Temple and Lehmann bounds for the Deutsch potential in the g wave

In the continuum in three dimensions, H = −½∇² + V(r) in atomic units, with V(r) = −(1 − e^(−0.1r))/r. Bound the lowest level E with ℓ = 4, using N-term polynomials in r times r⁵ e^(−0.15r) or in r² times r⁵ e^(−0.0025r²) as reduced radial functions. Errors are relative to the binding energy.

Bounds are rounded outwards (lower ones down, upper ones up), and Temple's parameter ρ is rounded down. Errors and the gap come from the printed numbers.

Temple's bound, E ≥ ⟨H⟩ − σ²/(ρ − ⟨H⟩) with σ² = ⟨H²⟩ − ⟨H⟩², follows from (H − E)(H − ρ) ≥ 0. It needs a ρ above ⟨H⟩ and no higher than the rest of this sector's spectrum. Interval arithmetic shows V ≥ −0.001918 − 0.905/r. That Coulomb potential, a constant plus ½[−b/r] with b = 1.81, adds ½[−b²/(2n + 10)²] to that constant for n nodes. It therefore has its second level at −0.001918 + ½[−(1.81/12)²] ≈ −0.013293, so take ρ = −0.0133. For reference, node counting gives −0.0171690979 < E < −0.0171690978. The tables give the N-term Ritz upper bound, that state's variance and Temple bound, and Lehmann's lower bound. Brackets give errors from the middle of the node count's interval.

For u = r⁵ e^(−0.15r), Hu/u = −0.25/r − 0.01125 + e^(−0.1r)/r. ⟨1/r⟩ = 0.03 and ⟨e^(−0.1r)/r⟩ = 177147/104857600 ≈ 0.001689405, so ⟨H⟩ ≈ −0.017060595. The square is 0.0625/r² + 0.005625/r + 0.0001265625 − 0.5e^(−0.1r)/r² − 0.0225e^(−0.1r)/r + e^(−0.2r)/r², so ⟨H²⟩ ≈ 0.00006250000 + 0.00016875000 + 0.00012656250 − 0.00003754234 − 0.00003801162 + 0.00001007770 ≈ 0.0002923362 and σ² ≈ 1.2723×10⁻⁶. Temple subtracts (1.2723×10⁻⁶)/0.0037606 ≈ 0.0003383.
With u normalized and ru added, the matrices of 1, H and H² are S ≈ [[1, 36.6667], [36.6667, 1466.67]], H ≈ [[−0.0170606, −0.620265], [−0.620265, −24.0052]] and G ≈ [[0.000292336, 0.01053], [0.01053, 0.397779]]. From the unrounded entries, Ritz's equation is λ² + 0.02897440λ + 0.0002030276 ≈ 0. Lehmann's bound, the best Temple bound in the span, is the root below ρ of det(G − ρH − λ(H − ρS)), here λ² + 0.02284586λ + 0.00009583230 ≈ 0.
N | Ritz | its σ² | its Temple bound | Lehmann
1 | −0.01706 (0.64%) | 1.27×10⁻⁶ | −0.01740 (1.3%) | −0.01740 (1.3%)
2 | −0.017104 (0.38%) | 1.71×10⁻⁶ | −0.01756 (2.3%) | −0.01731 (0.82%)
3 | −0.017147 (0.13%) | 5.46×10⁻⁷ | −0.01729 (0.70%) | −0.017225 (0.33%)
4 | −0.0171669 (0.013%) | 4.69×10⁻⁸ | −0.0171791 (0.058%) | −0.0171754 (0.037%)
6 | −0.017169022 (0.00044%) | 7.47×10⁻⁹ | −0.0171710 (0.011%) | −0.0171703 (0.0070%)
8 | −0.017169086 (0.000069%) | 8.87×10⁻¹⁰ | −0.01716932 (0.0013%) | −0.01716921 (0.00065%)
At N = 8 (40 ms), the Ritz state's innermost 1% of probability carries 77% of σ², and its outermost 1% carries 6%. The node count's ρ = −0.01229 would take Lehmann's bound to −0.017169178 (0.00047%).

For u = r⁵ e^(−0.0025r²), Hu/u = −1/r + 0.0275 − 0.0000125r² + e^(−0.1r)/r. ⟨1/r⟩ = 64√2/(1575√π) ≈ 0.03242198, ⟨r²⟩ = 1100 and ⟨e^(−0.1r)/r⟩ ≈ 0.001867607, so ⟨H⟩ ≈ −0.01680437. The square is 1/r² − 0.055/r + 0.00075625 + 0.000025r − 0.0000006875r² + 0.00000000015625r⁴ − 2e^(−0.1r)/r² + 0.055e^(−0.1r)/r − 0.000025r e^(−0.1r) + e^(−0.2r)/r², so ⟨H²⟩ ≈ 0.00111111111 − 0.00178320867 + 0.00075625000 + 0.00081054940 − 0.00075625000 + 0.00022343750 − 0.00015095082 + 0.00010271839 − 0.00003437723 + 0.00000767376 ≈ 0.0002869534 and σ² ≈ 4.567×10⁻⁶. Temple subtracts (4.567×10⁻⁶)/0.003504 ≈ 0.001303.
Adding r²u gives S ≈ [[1, 1100], [1100, 1430000]], H ≈ [[−0.0168044, −18.6719], [−18.6719, −22948]] and G ≈ [[0.000286953, 0.321134], [0.321134, 384.562]]. From the unrounded entries, Ritz's equation is λ² + 0.0268187λ + 0.000168126 ≈ 0. Lehmann's is λ² + 0.0237859λ + 0.000102882 ≈ 0.
N | Ritz | its σ² | its Temple bound | Lehmann
1 | −0.01680 (2.1%) | 4.57×10⁻⁶ | −0.01811 (5.5%) | −0.01811 (5.5%)
2 | −0.01682 (2.0%) | 4.56×10⁻⁶ | −0.01812 (5.5%) | −0.01811 (5.5%)
3 | −0.017132 (0.22%) | 8.82×10⁻⁷ | −0.01737 (1.2%) | −0.01734 (1.0%)
4 | −0.017133 (0.21%) | 9.18×10⁻⁷ | −0.01738 (1.2%) | −0.01733 (0.94%)
6 | −0.0171641 (0.029%) | 2.08×10⁻⁷ | −0.017218 (0.28%) | −0.017209 (0.23%)
8 | −0.01716820 (0.0052%) | 5.56×10⁻⁸ | −0.017183 (0.081%) | −0.017181 (0.069%)
At N = 8 (1.2 s), the Ritz state's innermost 1% of probability carries 48% of σ², and its outermost 1% carries 11%.

With ρ = −0.0133, the tables give at best −0.01716921 ≤ E ≤ −0.017169086, a gap of 0.00072%.